A ladder of bounds on the lowest ¹A₁, ³E and ¹E levels of He₄H⁷⁺ (square pyramid, R = 1.25 bohr)

Two electrons move in the continuum around fixed nuclei: H is the apex of a square pyramid with every edge R, and He(1), He(2), He(3) and He(4) go round its base, where R = 1.25. In atomic units Ĥ = h₁ + h₂ + 1/r₁₂, with h = −∇²/2 − 1/r_H − 2/r_He(1) − 2/r_He(2) − 2/r_He(3) − 2/r_He(4). Energies omit the nuclear repulsion, 4·2/1.25 + 4·4/1.25 + 2·4/1.768 ≈ 23.725. The point group is C4v, with H at (0, 0, 0.79) and He(1) at (0.88, 0, −0.10) and the others placed by symmetry. In each of the sectors ¹A₁ (totally symmetric), ³E (transforming like x) and ¹E, the levels are E₀ ≤ E₁ ≤ …, with each multiplet counted once. Enclose E₀.

Bounds are rounded outwards (lower ones and ρ down, upper ones up). Percentage gaps come from the printed numbers.

The simplest bound unites the centres. With the hydrogen-like g_A = −∇²/2 − 9/r_A, h = (1/9)g_H + (2/9)g_He(1) + (2/9)g_He(2) + (2/9)g_He(3) + (2/9)g_He(4), so dropping the repulsion and filling each g's shells gives at least −81 for singlets (1s²) and −50.625 for triplets (1s 2s). The states of h below −2.1 are counted by the eigenvalues above 1 of its Birman–Schwinger kernel. Expanding that in 1925 Sturmians, with a bound on the rest, shows that eigenvalue number 27 is at most 0.966, so there are only 26: 8×a₁ + 6×e + 3×b₁ + 3×b₂. Gaussian orbitals |i⟩ approximate those, and 3×e + 2×a₁ + b₂ more allow for correlation. Bounds on their residuals prove h ≥ Σ eᵢ|i⟩⟨i| − 2.1(1 − P), where P projects on all 35. These are the main ones used below, with their radius about the centre of charge, their mean inverse distance from each kind of centre (which shows where they sit) and their e:

orbital | √⟨r²⟩ | ⟨1/r_H⟩ | ⟨1/r_He(1)⟩ | e
1a₁ | 0.878 | 1.05 | 1.14 | −8.277
1e | 1.07 | 0.82 | 1.15 | −6.710
2a₁ | 1.16 | 1.46 | 0.82 | −5.436
1b₁ | 1.21 | 0.74 | 1.17 | −5.337
3a₁ | 1.5 | 0.76 | 0.78 | −4.262
2e | 1.6 | 0.77 | 0.69 | −3.714

¹A₁ has 10·11/2 (a₁⊗a₁) + 9·10/2 (e⊗e) + 3·4/2 (b₁⊗b₁) + 4·5/2 (b₂⊗b₂) = 116 configurations. ³E has 10·9 (a₁⊗e) + 9·3 (e⊗b₁) + 9·4 (e⊗b₂) = 153 configurations. ¹E has 10·9 (a₁⊗e) + 9·3 (e⊗b₁) + 9·4 (e⊗b₂) = 153 configurations. Without repulsion a configuration has its bare energy, the sum of its e. A state with an electron outside P is only known to lie above −8.277 − 2.1 = −10.377, a ceiling on every bound from these orbitals. Bazley's projection restores part of the repulsion: by Cauchy–Schwarz, 1/r₁₂ is at least the operator that is (Q r₁₂ Q)⁻¹ on a set Q of configurations and 0 elsewhere, so that replacement lowers every level.

Alone in Q, a configuration is lifted by 1/⟨r₁₂⟩, which is less than its true ⟨1/r₁₂⟩, while the others stay at their bare energies. The lowest few are:

sector | configuration | bare | ⟨r₁₂⟩ | bare + 1/⟨r₁₂⟩ | ⟨1/r₁₂⟩
¹A₁ | (1a₁)² | −8.277 − 8.277 = −16.554 | 1.144 | −15.68 | 1.12
¹A₁ | 1a₁ 2a₁ | −8.277 − 5.436 = −13.713 | 1.239 | −12.91 | 1.03
¹A₁ | (1e)² | −6.710 − 6.710 = −13.420 | 1.346 | −12.68 | 1.11
¹A₁ | 1a₁ 3a₁ | −8.277 − 4.262 = −12.539 | 1.586 | −11.91 | 0.903
³E | 1a₁ 1e | −8.277 − 6.710 = −14.987 | 1.512 | −14.33 | 0.744
³E | 1e 2a₁ | −6.710 − 5.436 = −12.146 | 1.513 | −11.49 | 0.754
³E | 1e 1b₁ | −6.710 − 5.337 = −12.047 | 1.716 | −11.46 | 0.665
³E | 1a₁ 2e | −8.277 − 3.714 = −11.991 | 1.716 | −11.41 | 0.674
¹E | 1a₁ 1e | −8.277 − 6.710 = −14.987 | 1.050 | −14.03 | 1.24
¹E | 1e 2a₁ | −6.710 − 5.436 = −12.146 | 1.473 | −11.47 | 0.844
¹E | 1e 1b₁ | −6.710 − 5.337 = −12.047 | 1.256 | −11.25 | 1.14
¹E | 1a₁ 2e | −8.277 − 3.714 = −11.991 | 1.693 | −11.40 | 0.741

With Q made of all configurations of the lowest orbitals (45 s in all), each sector's first two levels are bounded as follows:

orbitals | size of Q in ¹A₁ | E₀ ≥ | E₁ ≥ | size of Q in ³E | E₀ ≥ | E₁ ≥ | size of Q in ¹E | E₀ ≥ | E₁ ≥
1 | 1 | −15.680 | −13.713 | 0 | −14.987 | −12.146 | 0 | −14.987 | −12.146
3 | 2 | −15.633 | −13.713 | 1 | −14.326 | −12.146 | 1 | −14.035 | −12.146
4 | 4 | −15.625 | −12.905 | 2 | −14.326 | −12.047 | 2 | −14.034 | −12.047
5 | 5 | −15.620 | −12.905 | 3 | −14.318 | −11.991 | 3 | −13.997 | −11.991
7 | 9 | −15.594 | −12.896 | 5 | −14.297 | −11.991 | 5 | −13.987 | −11.991
12 | 18 | −15.585 | −12.868 | 18 | −14.288 | −11.480 | 18 | −13.955 | −11.519
17 | 35 | −15.576 | −12.846 | 36 | −14.284 | −11.469 | 36 | −13.949 | −11.510
26 | 69 | −15.574 | −12.838 | 84 | −14.282 | −11.463 | 84 | −13.943 | −11.506
31 | 93 | −15.556 | −12.836 | 120 | −14.270 | −11.457 | 120 | −13.917 | −11.501
35 | 116 | −15.551 | −12.826 | 153 | −14.267 | −11.451 | 153 | −13.902 | −11.498

For a normalized ψ of K symmetrized correlated Gaussians, λ = ⟨Ĥ⟩ is an upper bound and r = (Ĥ − λ)ψ is the residual. If λ < ρ ≤ E₁, then (Ĥ − E₀)(Ĥ − ρ) ≥ 0, which gives Temple's E₀ ≥ λ − ‖r‖²/(ρ − λ). Even with half its kinetic energy, h is certified to stay above −10.4. So with T the electrons' kinetic energy and any s > 0, Ĥ + c ≥ (T + s)/2 for c = 20.8 + s/2. Dividing the product by Ĥ + c discounts the residual's short wavelengths, and gives the weighted bound E₀ ≥ λ − μ(ρ + c)/(ρ − λ) for a certified μ ≥ 2⟨r|(T + s)⁻¹|r⟩. Both norms are rounded up far enough to cover the rounding of λ.

¹A₁ has ρ = −12.826, s = 5 and c = 23.3:

K | λ | ‖r‖² | μ | Temple's bound | weighted bound | seconds
2 | −15.423 | 7.87 | 0.165 | −18.46 | −16.089 | 0.2
4 | −15.470 | 5.92 | 0.0796 | −17.71 | −15.786 | 0.6
8 | −15.499 | 3.44 | 0.0272 | −16.79 | −15.606 | 1.3
16 | −15.5100 | 2.29 | 0.00553 | −16.364 | −15.5316 | 2.9
32 | −15.51209 | 0.789 | 0.000801 | −15.806 | −15.51522 | 7.7
64 | −15.512371 | 0.311 | 8.76×10⁻⁵ | −15.629 | −15.512713 | 28
128 | −15.5124006 | 0.175 | 1.06×10⁻⁵ | −15.5776 | −15.5124420 | 100

In the last row ρ − λ = 2.6864006, so the weighted bound subtracts 1.06×10⁻⁵·10.474/2.6864006 ≤ 0.0000414.

³E has ρ = −11.451, s = 5 and c = 23.3:

K | λ | ‖r‖² | μ | Temple's bound | weighted bound | seconds
2 | −14.074 | 10.4 | 0.286 | −18.04 | −15.366 | 0.1
4 | −14.197 | 7.51 | 0.109 | −16.94 | −14.668 | 0.3
8 | −14.232 | 4.63 | 0.0425 | −15.90 | −14.414 | 0.7
16 | −14.2514 | 3.12 | 0.0118 | −15.37 | −14.3014 | 1.8
32 | −14.25593 | 1.40 | 0.00205 | −14.756 | −14.26459 | 4.8
64 | −14.25669 | 0.732 | 0.000299 | −14.518 | −14.25796 | 15
128 | −14.256794 | 0.293 | 4.83×10⁻⁵ | −14.362 | −14.256998 | 56

In the last row ρ − λ = 2.805794, so the weighted bound subtracts 4.83×10⁻⁵·11.849/2.805794 ≤ 0.000204.

¹E has ρ = −11.498, s = 5 and c = 23.3:

K | λ | ‖r‖² | μ | Temple's bound | weighted bound | seconds
2 | −13.618 | 10.2 | 0.329 | −18.43 | −15.450 | 0.2
4 | −13.765 | 7.82 | 0.133 | −17.22 | −14.458 | 0.3
8 | −13.804 | 5.86 | 0.0565 | −16.35 | −14.094 | 0.9
16 | −13.8302 | 3.36 | 0.0158 | −15.28 | −13.9102 | 2.2
32 | −13.8359 | 1.84 | 0.00336 | −14.623 | −13.8529 | 5.8
64 | −13.83715 | 0.784 | 0.000528 | −14.173 | −13.83982 | 17
128 | −13.837336 | 0.337 | 6.42×10⁻⁵ | −13.982 | −13.837660 | 59

In the last row ρ − λ = 2.339336, so the weighted bound subtracts 6.42×10⁻⁵·11.802/2.339336 ≤ 0.000324.

Here are the lower bounds together. In brackets is each one's gap to the best upper bound, relative to the ionization energy (the ion's ground energy, from a separate trial function, less this level's upper bound: −8.276 + 15.512 = 7.236 for ¹A₁, −8.276 + 14.256 = 5.980 for ³E, −8.276 + 13.837 = 5.561 for ¹E).

method | ¹A₁ | ³E | ¹E
united centres | −81 (905%) | −50.625 (608%) | −81 (1208%)
bare | −16.554 (14%) | −14.987 (12%) | −14.987 (21%)
Bazley, one configuration | −15.680 (2.3%) | −14.326 (1.2%) | −14.035 (3.6%)
Bazley, 35 orbitals | −15.551 (0.53%) | −14.267 (0.17%) | −13.902 (1.2%)
Temple | −15.5776 (0.90%) | −14.362 (1.8%) | −13.982 (2.6%)
weighted | −15.5124420 (0.00057%) | −14.256998 (0.0034%) | −13.837660 (0.0058%)
E₀ ∈ | [−15.5124420, −15.5124006] | [−14.256998, −14.256794] | [−13.837660, −13.837336]

³E − ¹A₁ is in [1.2554026, 1.2556480], and the first row whose bound on ³E proves that order is "bare". ¹E − ¹A₁ is in [1.6747406, 1.6751060], and the first row whose bound on ¹E proves that order is "bare". Adding at least 23.725 for the centres puts ¹A₁ above 8.212, at least 12.212 above separated ground-state He⁺ + He⁺ + He²⁺ + He²⁺ + H⁺ (−2 − 2 = −4). Adding at least 23.725 for the centres puts ³E above 9.468, at least 13.468 above separated ground-state He⁺ + He⁺ + He²⁺ + He²⁺ + H⁺. The lowest triplet is ³E, as the same methods give ³A₁ ≥ −12.984, ³B₁ ≥ −12.863, ³A₂ ≥ −12.666 and at least −11.610 in every other sector. The last trial functions have these means, which are not bounds (Σ runs over the electrons, and equivalent centres are averaged):

state | kinetic energy | r₁₂ | 1/r₁₂ | Σ1/r_H | Σ1/r_He(1)
¹A₁ | 3.717 | 1.27 | 0.971 | 2.055 | 2.268
³E | 5.107 | 1.57 | 0.712 | 1.842 | 2.279
¹E | 4.931 | 1.19 | 1.061 | 1.864 | 2.246